Lower bounds from spin-reflection positivity for a C₁₂H₁₂ non-Kekulé diradical with one square in the Pariser–Parr–Pople model

The molecule is C₁₂H₁₂, with the SMILES [CH2]C([CH2])=C(C=C)C(=C)C1=CC=C1. Its 12 carbons, numbered in that order, have one π orbital each, and the 12 bonds are 1–2–3, 4–5–6, 7–8, 9–10–11–12, 2–4, 4–7, 7–9 and 9–12. The Hamiltonian is H = −t Σ hᵢⱼ + U Σ nᵢ↑nᵢ↓ + Σ Vᵢⱼ(nᵢ − 1)(nⱼ − 1), where hᵢⱼ = Σσ (c†ᵢσ cⱼσ + h.c.) hops along a bond. Here t = 2.4 eV and U = 11.26 eV. The geometry is idealized as flat, with bonds of 1.4 Å, regular rings, radial bonds from the rings and 120° angles in the chains; 1–2–4–5, 7–4–5–6, 2–4–7–9 and 4–7–9–10 are trans. The last sum has each pair of atoms once. At r Å apart, Vᵢⱼ is Ohno's form U/√(1 + (Ur/14.4)²) rounded to 0.01 eV, which at the shortest distances gives 7.59 eV at 1.40 Å, 6.11 eV at 1.98 Å and 5.25 eV at 2.425 Å.

E(M) is the lowest energy of this finite lattice model with 12 π electrons and Sᶻ = M, that is, with total spin at least M. We certify these energies and the spin gap.

Bounds are rounded outwards (lower ones down, upper ones up), unless marked ≈. Differences and percentages come from the printed numbers.

Atoms 1, 3, 4, 6, 8, 9 and 11 form one sublattice, against five in the other, and we start from half the difference, M = 1. Exchange particles and holes for the down spins, with a sign on one sublattice. A state becomes a 792×792 matrix W, indexed by the occupations a of seven up electrons and b of seven down holes. H acts as L(W) = TW + WT + D∘W, where T is the spinless hopping, ∘ multiplies entries, and D(a, b) = ½Σᵢⱼ Vᵢⱼ(aᵢ − bᵢ)(aⱼ − bⱼ) with Vᵢᵢ = 11.26 eV. Moving one electron from atom 1 to 2 costs D = 11.26 − 7.59 = 3.67 eV. The matrix V has no eigenvalue below 1.67 eV, so the cross term −a·Vb is minus a Gram matrix.

Replacing a Hermitian W by |W| can't raise that term and changes no other, so some lowest state has W₀ ⪰ 0 (Lieb). If W ≻ 0 and L(W) ⪰ eW, then E(1) tr(W₀W) = tr(W₀L(W)) ≥ e tr(W₀W). This matrix form of Barta's bound needs only 792×792 factorizations for 627,264 amplitudes. The Hückel levels are ±5.6007, ±4.6765, ±3.0638, ±2.5487 and 0 (four times) eV. W = 1 has L(W) = 2T, so the lowest seven give e ≈ 2×(−15.8897) = −31.7794 eV. The best determinant found gives −21.96557 eV and a converged Lanczos vector −23.01135 eV. Errors below are measured from the latter, as shares of the correlation energy between the two, 1.04578 eV.

The matrix exp(−βT) is a projected spin-density-wave state, and multiplying its entries by exp(−gD), a Jastrow factor, keeps it positive (β and g are in 1/eV). With tr W² = 1 and δ = 10⁻⁷ added to the diagonal, the largest e and the Rayleigh quotient bracket E(1) (a dash is below −100):

β | g = 0 | g = 0.02 | g = 0.05 | g = 0.07 | g = 0.1
0.3 | [−36, −21.1] | [−25.9, −20.9] | [−24.7, −20.3] | [−24.9, −19.8] | [−25.5, −18.9]
0.5 | [–, −21.9] | [−72, −22.24] | [−27.2, −22.36] | [−24.1, −22.25] | [−24.6, −21.8]
0.7 | [–, −21.6] | [–, −22.18] | [−39, −22.63] | [−26.5, −22.72] | [−24.8, −22.57]
1.5 | [–, −20.9] | [–, −21.6] | [−63, −22.39] | [−46, −22.65] | [−36, −22.76]
3 | [–, −20.8] | [–, −21.5] | [−91, −22.33] | [−91, −22.61] | [−91, −22.74]
10 | [–, −20.8] | [–, −21.5] | [–, −22.32] | [–, −22.61] | [–, −22.74]

The best lower bound here, at β = 0.5 and g = 0.07, errs by 104%, and the best upper bound, at β = 1.5 and g = 0.1, by 24%. The latter state's own lower bound is worse than that of W = 1. Lanczos vectors grown from W = 1 needn't be positive, so δ is tuned for their lower bounds.

steps | least eigenvalue of W | δ | E(1) ≥ | error | E(1) ≤ | error
4 | −0.02 | 0.03 | −26.04 | 290% | −19.133 | 371%
8 | −0.008 | 0.03 | −24.52 | 144% | −22.650 | 35%
12 | −0.003 | 0.1 | −26.25 | 310% | −22.914 | 9.3%
16 | −0.004 | 0.1 | −26.62 | 345% | −22.938 | 7.0%
24 | −0.001 | 0.03 | −25.68 | 255% | −23.0014 | 0.95%
32 | −3×10⁻⁴ | 0.003 | −25.42 | 230% | −23.0086 | 0.26%
48 | −8×10⁻⁵ | 0.001 | −23.64 | 60% | −23.01126 | 0.0086%

After 146 Lanczos steps, W's eigenvalues begin 0.767, 0.492, 0.195, 0.137 and 0.123, and six of the 792 are below 10⁻⁷. With δ = 10⁻⁹ it proves −23.01136 ≤ E(1) ≤ −23.01135 eV, in 12 s. Other sectors go the same way.

M | size of W | free electrons | E(M) ≥ | E(M) ≤ | E(M) − E(M − 1)
0 | 924 | −31.7794 | −23.0114 | −23.0113 | –
1 | 792 | −31.7794 | −23.0114 | −23.0113 | [−0.0001, 0.0001]
2 | 495 | −31.7794 | −22.7451 | −22.7450 | [0.2662, 0.2664]
3 | 220 | −26.6820 | −18.9276 | −18.9275 | [3.8174, 3.8176]
4 | 66 | −20.5544 | −14.5120 | −14.5119 | [4.4155, 4.4157]
5 | 12 | −11.2014 | −7.7008 | −7.7007 | [6.8111, 6.8113]
6 | 1 | 0.0000 | 0.0000 | 0.0000 | [7.7007, 7.7008]

So E(1) belongs to a triplet, no state lies more than 0.0001 eV below it, and the lowest state of higher spin is 0.2662 to 0.2664 eV above it, against 0.0000 eV for free electrons.